Frustrating spins 1 on a polyhedron of 4 triangles, 2 quadrilaterals and 1 hexagon

All 8 sites have spin s = 1. H = Σ J Sᵢ·Sⱼ over 13 bonds:
J = 1 on 1–4, 1–8, 2–4, 3–4, 3–6, 4–5, 5–6, 5–8, 6–7, 7–8
J = x on 1–2, 2–3, 5–7
As x rises from 0, bound the first point x* at which the ground state's total spin changes.

Bounds are rounded outwards (lower ones down, upper ones up), and the intercepts and slopes of the states' lines are rounded up. Percentages come from the printed bounds.

Write H = A + xB. For x ≤ 0, Lieb–Mattis applies to the sublattices {1,2,3,5,7} and {4,6,8}, of spins 5×1 = 5 and 3×1 = 3, so S = 2. Let E be the lowest energy with S = 2, and F that of the other 8 sectors. Certified diagonalization (<0.1 s) gives, at x = 0:
S | multiplets | energy ≥ | slope ⟨B⟩ ≤
0 | 91 | −10.815 | −1.340
1 | 232 | −11.731 | 0.562
2 | 280 | −12.687 | 2.835
3 | 238 | −10.792 | 2.820
4 | 154 | −8.166 | 2.829
5 | 76 | −4.785 | 2.840
The 3 sectors left out have energy ≥ −0.651.

Split B into solvable pieces, with S(…) summing spins:
  S₂·S(1,3) ≥ −1×(2 + 1) = −3
  S₅·S₇ ≥ −1×(1 + 1) = −2
So B ≥ −3 − 2 = −5. By Weyl, F ≥ −11.731 − 5x while E's state at x = 0 gives E ≤ −12.686 + 2.835x, so x* ≥ 0.955/7.835 ≥ 0.121.

E and F are concave, so they lie above their chords and below their states' lines ⟨A⟩ + x⟨B⟩. The spin holds while one of E's lines is under F's chords, and has changed once one of F's lines is under E's chords. A coarse scan first finds the spin changed at x = 0.5, so start there.
x = 0.5: E ≥ −11.322 with line −12.584 + 2.526x, and F ≥ −11.661 (S = 1) with line −11.586 − 0.147x.
  −12.584 + 2.526x minus F's chord is −0.853 at 0 and 0.34 at 0.5, so x* ≥ 0.5×0.853/1.193 ≥ 0.357.
  −11.586 − 0.147x minus E's chord is 1.101 at 0 and −0.3375 at 0.5, so x* ≤ 0.5×1.101/1.4385 ≤ 0.383.
x = 0.37: E ≥ −11.6607 with line −12.6503 + 2.6747x, and F ≥ −11.6501 (S = 1) with line −11.6432 − 0.0182x.
  [0, 0.37] is safe: at worst, at 0.37, −11.660 < −11.651.
  −12.6503 + 2.6747x minus F's chord is −0.010561 at 0.37 and 0.34805 at 0.5, so x* ≥ 0.37 + 0.13×0.010561/0.358611 ≥ 0.3738.
  −11.6432 − 0.0182x minus E's chord is 0.010766 at 0.37 and −0.3303 at 0.5, so x* ≤ 0.37 + 0.13×0.010766/0.341066 ≤ 0.3742.

So 0.3738 ≤ x* ≤ 0.3742. The width is 0.11% of the lower end, and Weyl's bound reached 32% of that end. To first order in x, S = 1 would cross at (−11.731 + 12.687)/(2.835 − 0.562) ≈ 0.421. Classical spins start to cant near 0.356. Further diagonalization finds a ground state with S = 1 at x = 0.375 and 0.5; S = 0 at x = 1 and 1.5; S = 1 at x = 2 and 3; S = 2 at x = 5 and 10.